First stop band of a dielectric stack of three layers

An infinite stack of period 1 has thicknesses d = 0.4, 0.2 and 0.4 and permittivities ε = 2.25, 6 and 4. Let ν be the period over the vacuum wavelength, and λ = (2πν)². At normal incidence −(p u′)′ = λ w u, with p = 1 and w = ε. Bound the edges ν₁ and ν₂ of the first gap.

Bounds are rounded outwards (lower ones down, upper ones up). Percentages come from the printed numbers, and those after “at least” are rounded down.

The edges are the two lowest antiperiodic eigenvalues λⱼ = 1/xⱼ, and by Hadamard's theorem the period's transfer matrix has (2 + tr T)/4 = Π(1 − λxⱼ). A layer with r = d/p, m = wd and φ² = λrm multiplies (u, pu′) by [[cos φ, r sin φ/φ], [−λm sin φ/φ, cos φ]]. The running product T is a power series with exact rational coefficients, shown here cut short and rounded:

through layer | r | m | T₁₁ | T₁₂ | T₂₁ | T₂₂
1 | 0.4 | 0.9 | 1 − 0.18λ + 0.0054λ² | 0.4 − 0.024λ | −0.9λ + 0.054λ² | 1 − 0.18λ + 0.0054λ²
2 | 0.2 | 1.2 | 1 − 0.48λ + 0.0474λ² | 0.6 − 0.116λ | −2.1λ + 0.426λ² | 1 − 0.78λ + 0.0774λ²
3 | 0.4 | 1.6 | 1 − 1.64λ + 0.47807λ² | 1 − 0.66267λ | −3.7λ + 2.0367λ² | 1 − 2.06λ + 0.63207λ²

The full, unrounded product has
(2 + tr T)/4 ≈ 1 − 0.925 λ + 0.2775333 λ² − 0.03309278 λ³ + 0.002111317 λ⁴ − 8.379444×10⁻⁵ λ⁵ + …

The xⱼ are the Green's operator's eigenvalues, all positive, and Newton's identities give its traces sₙ = Σ xⱼⁿ:
s₁ = Σr Σm/4 = 1×3.7/4 = 0.925
s₂ ≈ 0.925 s₁ − 0.2775333 × 2 ≈ 0.3005584
s₃ ≈ 0.925 s₂ − 0.2775333 s₁ + 0.03309278 × 3 ≈ 0.1205766
s₄ ≈ 0.925 s₃ − 0.2775333 s₂ + 0.03309278 s₁ − 0.002111317 × 4 ≈ 0.05028394
s₅ ≈ 0.925 s₄ − 0.2775333 s₃ + 0.03309278 s₂ − 0.002111317 s₁ + 8.379444×10⁻⁵ × 5 ≈ 0.02146094

Since x₁ ≤ s₁, ν₁ ≥ 0.165 (Lyapunov, Krein). The ratio sₙ/sₙ₋₁ bounds x₁ from below, being a weighted mean of the xⱼ. Likewise the roots of (s₃ − xs₂)(s₅ − xs₄) = (s₄ − xs₃)² are Ritz values, and bound x₁ and x₂ from below. From these s₂ to s₅, x² − 0.673924x + 0.103060 ≈ 0, so x₁ ≥ 0.43935 and x₂ ≥ 0.234. Each leaves less of s₅ for the other: x₁⁵ + x₂⁵ ≤ s₅, with x₂ ≤ x₁, gives x₁ ≤ 0.46073 and x₂ ≤ 0.348. The exact traces confirm all four. Without rounding, in terms of ν = 1/(2π√x), and ending at other traces, against a true gap of about 0.05190 (uncertified, from the roots of 2 + tr T):

last trace | ν₁ | ν₂ | share of the gap proved
1 | ≥ 0.165 | ≥ 0.234 | none
2 | [0.214, 0.280] | ≥ 0.255 | none
3 | [0.226, 0.252] | ≥ 0.257 | 9.63%
4 | [0.231, 0.246] | [0.260, 0.627] | 27.0%
5 | [0.2344, 0.2402] | [0.269, 0.329] | 55.5%
6 | [0.23641, 0.23720] | [0.283, 0.294] | 88.2%
7 | [0.236703, 0.236778] | [0.2878, 0.2893] | 98.3%
8 | [0.2367313, 0.2367379] | [0.28852, 0.28872] | 99.8%
9 | [0.2367337, 0.2367344] | [0.288621, 0.288647] | 99.97%

Nine traces take 26 ms and forbid 0.2367344 < ν < 0.288621, a band 20% as wide as its central frequency. By their upper bounds, the two edges supply at least 48% and 32% of s₁, and 76% and 23% of s₃. The travel time is Σ√(rm) ≈ 0.600 + 0.490 + 0.800, so Bragg's condition gives ν ≈ 0.265, inside the gap.